Order of two Bloch levels at k = (1/2, 1/2, 0) in a base-centred orthorhombic lattice with space group Cmc2₁

A particle in the infinite continuum has H = −∇² + V, with

V = −1.5 C₁ + 3 C₂ − 2 C₃
C₁ = cos x cos y
C₂ = cos x sin y cos z
C₃ = sin 2y sin z

The coordinates are the phases bᵢ·r of the conventional cell's reciprocal basis, so ∇² = ∂x² + 0.75∂y² + 1.25∂z², with energies in units of ħ²b₁²/2m. Reciprocal vectors G = (h, j, l) have integer entries with h + j even, and |G|² = h² + 0.75j² + 1.25l².

At Bloch vector k = (1/2, 1/2, 0), sector A is odd under (x, y, z) → (−x, −y, z + π). Sector B is even under (−x, −y, z + π). Bound their lowest levels, E_A and E_B, and Δ = E_B − E_A.

Bounds are rounded outwards (lower ones down, upper ones up). Percentages, and bounds on Δ for this V, come from the printed numbers.

Term by term V ≥ −(1.5×1 + 3×1 + 2×1) = −6.5, and subdividing the cell proves V ≥ v = −4.

Sector A has symmetrized waves of kinetic energy 0.4375, 1.6875, 1.6875, …, of which 16 are needed.

function | kinetic energy t | mean square
f₁ = sin(x/2 + y/2) | 0.4375 | 1/2
f₂ = cos(x/2 + y/2) cos z | 1.6875 | 1/4
f₃ = sin(x/2 − 3y/2) | 1.9375 | 1/2
f₄ = sin(3x/2 − y/2) | 2.4375 | 1/2
f₅ = cos(x/2 − 3y/2) cos z | 3.1875 | 1/4
f₆ = cos(x/2 − 3y/2) sin z | 3.1875 | 1/4
f₇ = cos(3x/2 − y/2) cos z | 3.6875 | 1/4
f₈ = sin(3x/2 + 3y/2) | 3.9375 | 1/2
f₉ = cos(3x/2 + 3y/2) cos z | 5.1875 | 1/4
f₁₀ = sin(x/2 + y/2) cos 2z | 5.4375 | 1/4
f₁₁ = cos(x/2 + 5y/2) sin z | 6.1875 | 1/4
f₁₂ = sin(x/2 − 3y/2) sin 2z | 6.9375 | 1/4
f₁₃ = sin(x/2 − 3y/2) cos 2z | 6.9375 | 1/4
f₁₄ = sin(3x/2 − y/2) cos 2z | 7.4375 | 1/4
f₁₅ = sin(3x/2 + 3y/2) cos 2z | 8.9375 | 1/4
f₁₆ = sin(x/2 + 5y/2) sin 2z | 9.9375 | 1/4

C₁f₁ = −(1/4) f₁ − (1/4) f₃ + (1/4) f₄ + (1/4) f₈
C₂f₁ = (1/4) f₂ − (1/4) f₅ + (1/4) f₇ − (1/4) f₉
C₃f₁ = (1/2) f₆ − (1/2) f₁₁
Vf₁ = 0.375 f₁ + 0.75 f₂ + 0.375 f₃ − 0.375 f₄ − 0.75 f₅ − f₆ + 0.75 f₇ − 0.375 f₈ − 0.75 f₉ + f₁₁
C₁f₂ = (1/4) f₂ + (1/4) f₅ + (1/4) f₇ + (1/4) f₉
C₂f₂ = (1/8) f₁ − (1/8) f₃ − (1/8) f₄ + (1/8) f₈ + (1/8) f₁₀ − (1/8) f₁₃ − (1/8) f₁₄ + (1/8) f₁₅
C₃f₂ = −(1/4) f₁₂ + (1/4) f₁₆
Vf₂ = 0.375 f₁ − 0.375 f₂ − 0.375 f₃ − 0.375 f₄ − 0.375 f₅ − 0.375 f₇ + 0.375 f₈ − 0.375 f₉ + 0.375 f₁₀ + 0.5 f₁₂ − 0.375 f₁₃ − 0.375 f₁₄ + 0.375 f₁₅ − 0.5 f₁₆

So f₁ has energy θ = 0.4375 + 0.375 = 0.8125, and squared couplings (after normalization) w₂ = 0.75²/2 = 0.28125, w₃ = 0.375² = 0.140625, w₄ = 0.375² = 0.140625, w₅ = 0.75²/2 = 0.28125, w₆ = 1²/2 = 0.5, w₇ = 0.75²/2 = 0.28125, w₈ = 0.375² = 0.140625, w₉ = 0.75²/2 = 0.28125 and w₁₁ = 1²/2 = 0.5. Orthogonal to f₁ and f₂, H ≥ t + v ≥ 1.6875 − 4 = −2.3125. So E = −2.32 is a lower bound if the Schur complement of H − E on f₁ and f₂ is nonnegative. Each other function lowers that by at most the product of its couplings over t + v − E, which leaves 1/2 × [[a, b], [b, c]], with
a = 3.1325 − 0.140625/0.2575 − 0.140625/0.7575 − 0.78125/1.5075 − 0.28125/2.0075 − 0.140625/2.2575 − 0.28125/3.5075 − 0.5/4.5075 ≥ 1.488
c = 1.81625 − 0.140625/0.2575 − 0.140625/0.7575 − 0.0703125/1.5075 − 0.0703125/2.0075 − 0.140625/2.2575 − 0.0703125/3.5075 − 0.0703125/3.7575 − 0.1953125/5.2575 − 0.0703125/5.7575 − 0.0703125/7.2575 − 0.125/8.2575 ≥ 0.827
|b| = |0.375 + 0.140625/0.2575 − 0.140625/0.7575 − 0.140625/1.5075 + 0.140625/2.0075 + 0.140625/2.2575 − 0.140625/3.5075| ≤ 0.735
As a > 0 and ac ≥ b², E_A ≥ −2.32. From above, f₁ + u f₂ has energy (0.8125 + 0.75 u + 0.65625 u²)/(1 + 0.5 u²), and u = −0.9 gives E_A ≤ 0.48.

Sector B starts at t = 0.4375, 1.6875, 1.6875, …, of which 16 are needed.

function | t | mean square
g₁ = cos(x/2 + y/2) | 0.4375 | 1/2
g₂ = sin(x/2 + y/2) cos z | 1.6875 | 1/4
g₃ = cos(x/2 − 3y/2) | 1.9375 | 1/2
g₄ = cos(3x/2 − y/2) | 2.4375 | 1/2
g₅ = sin(x/2 − 3y/2) sin z | 3.1875 | 1/4
g₆ = sin(x/2 − 3y/2) cos z | 3.1875 | 1/4
g₇ = sin(3x/2 − y/2) cos z | 3.6875 | 1/4
g₈ = cos(3x/2 + 3y/2) | 3.9375 | 1/2
g₉ = sin(3x/2 + 3y/2) cos z | 5.1875 | 1/4
g₁₀ = cos(x/2 + y/2) cos 2z | 5.4375 | 1/4
g₁₁ = sin(x/2 + 5y/2) sin z | 6.1875 | 1/4
g₁₂ = cos(x/2 − 3y/2) cos 2z | 6.9375 | 1/4
g₁₃ = cos(x/2 − 3y/2) sin 2z | 6.9375 | 1/4
g₁₄ = cos(3x/2 − y/2) cos 2z | 7.4375 | 1/4
g₁₅ = cos(3x/2 + 3y/2) cos 2z | 8.9375 | 1/4
g₁₆ = cos(x/2 + 5y/2) sin 2z | 9.9375 | 1/4

C₁g₁ = (1/4) g₁ + (1/4) g₃ + (1/4) g₄ + (1/4) g₈
C₂g₁ = (1/4) g₂ − (1/4) g₆ − (1/4) g₇ + (1/4) g₉
C₃g₁ = −(1/2) g₅ + (1/2) g₁₁
Vg₁ = −0.375 g₁ + 0.75 g₂ − 0.375 g₃ − 0.375 g₄ + g₅ − 0.75 g₆ − 0.75 g₇ − 0.375 g₈ + 0.75 g₉ − g₁₁
C₁g₂ = −(1/4) g₂ − (1/4) g₆ + (1/4) g₇ + (1/4) g₉
C₂g₂ = (1/8) g₁ − (1/8) g₃ + (1/8) g₄ − (1/8) g₈ + (1/8) g₁₀ − (1/8) g₁₂ + (1/8) g₁₄ − (1/8) g₁₅
C₃g₂ = (1/4) g₁₃ − (1/4) g₁₆
Vg₂ = 0.375 g₁ + 0.375 g₂ − 0.375 g₃ + 0.375 g₄ + 0.375 g₆ − 0.375 g₇ − 0.375 g₈ − 0.375 g₉ + 0.375 g₁₀ − 0.375 g₁₂ − 0.5 g₁₃ + 0.375 g₁₄ − 0.375 g₁₅ + 0.5 g₁₆

Here θ = 0.4375 − 0.375 = 0.0625, and w₂ = 0.75²/2 = 0.28125, w₃ = 0.375² = 0.140625, w₄ = 0.375² = 0.140625, w₅ = 1²/2 = 0.5, w₆ = 0.75²/2 = 0.28125, w₇ = 0.75²/2 = 0.28125, w₈ = 0.375² = 0.140625, w₉ = 0.75²/2 = 0.28125 and w₁₁ = 1²/2 = 0.5. Keeping g₁ and g₂, with E = −2.32 below 1.6875 − 4:
a = 2.3825 − 0.140625/0.2575 − 0.140625/0.7575 − 0.78125/1.5075 − 0.28125/2.0075 − 0.140625/2.2575 − 0.28125/3.5075 − 0.5/4.5075 ≥ 0.738
c = 2.19125 − 0.140625/0.2575 − 0.140625/0.7575 − 0.0703125/1.5075 − 0.0703125/2.0075 − 0.140625/2.2575 − 0.0703125/3.5075 − 0.0703125/3.7575 − 0.1953125/5.2575 − 0.0703125/5.7575 − 0.0703125/7.2575 − 0.125/8.2575 ≥ 1.202
|b| = |0.375 − 0.140625/0.2575 + 0.140625/0.7575 + 0.140625/1.5075 − 0.140625/2.0075 − 0.140625/2.2575 + 0.140625/3.5075| ≤ 0.016
As a > 0 and ac ≥ b², E_B ≥ −2.32. From above, g₁ + u g₂ has energy (0.0625 + 0.75 u + 1.03125 u²)/(1 + 0.5 u²), and u = −0.35 gives E_B ≤ −0.06.

So far −2.8 ≤ Δ ≤ 2.26, which leaves the order open. Now let P project on a sector's n functions of least kinetic energy, listed above or not. Ritz's upper bound ignores the rest. Schur's lower bound keeps the couplings to them, but lowers V to −4 among them. Aronszajn's lowers W = V + 4 ≥ 0 to WP(PWP)⁻¹PW, and also bounds the second level, which Temple's inequality needs.

sector | n | Ritz (upper) | Schur | Aronszajn | Temple | (upper − best lower)/splitting | time
A | 1 | 0.82 | −2.46 | −2.35 | no bound | 866% | 4 ms
A | 3 | 0.48 | −2.42 | −2.11 | no bound | 707% | 4 ms
A | 7 | 0.05 | −1.18 | −0.93 | no bound | 268% | 4 ms
A | 17 | −0.25 | −0.43 | −0.40 | −1.29 | 41% | 5 ms
A | 38 | −0.341 | −0.356 | −0.355 | −0.491 | 3.8% | 8 ms
A | 87 | −0.35094 | −0.35156 | −0.35154 | −0.36312 | 0.16% | 21 ms
A | 192 | −0.3514560 | −0.3514596 | −0.3514596 | −0.3515808 | 0.00098% | 78 ms
B | 1 | 0.07 | −2.53 | −2.37 | no bound | 666% | 4 ms
B | 3 | −0.06 | −2.35 | −2.10 | no bound | 557% | 4 ms
B | 7 | −0.47 | −1.15 | −1.01 | −11.57 | 147% | 4 ms
B | 17 | −0.672 | −0.752 | −0.740 | −0.950 | 19% | 5 ms
B | 38 | −0.7102 | −0.7202 | −0.7196 | −0.7755 | 2.6% | 8 ms
B | 87 | −0.71726 | −0.71769 | −0.71767 | −0.72207 | 0.11% | 21 ms
B | 192 | −0.7176067 | −0.7176110 | −0.7176109 | −0.7176910 | 0.0011% | 78 ms

Hence −0.3661549 ≤ Δ ≤ −0.3661471, and B is lower. Among all the levels at this k (uncertified), E_A is band 2 and E_B is band 1.

First-order perturbation theory gives Δ = −0.75. Second order gives 0.8125 − 0.28125/1.25 − 0.140625/1.5 − 0.140625/2 − 0.78125/2.75 − 0.28125/3.25 − 0.140625/3.5 − 0.28125/4.75 − 0.5/5.75 ≈ −0.1335 for A, which is provably too high, by about 60% of |Δ|. For B it gives 0.0625 − 0.28125/1.25 − 0.140625/1.5 − 0.140625/2 − 0.78125/2.75 − 0.28125/3.25 − 0.140625/3.5 − 0.28125/4.75 − 0.5/5.75 ≈ −0.8835, which is provably too low, by about 45% of |Δ|.

By Hellmann–Feynman, ⟨C⟩ is a level's slope in that term's amplitude. The means in the converged states are uncertified, and the last column is proved.

term | mean in f₁ | in state A | in g₁ | in state B | Δ without the term
C₁ | −1/4 | 0.26 | 1/4 | 0.43 | [−0.000001, 0.000001]
C₂ | 0 | −0.35 | 0 | −0.23 | [−0.595, −0.594]
C₃ | 0 | 0.24 | 0 | 0.22 | [−0.388, −0.387]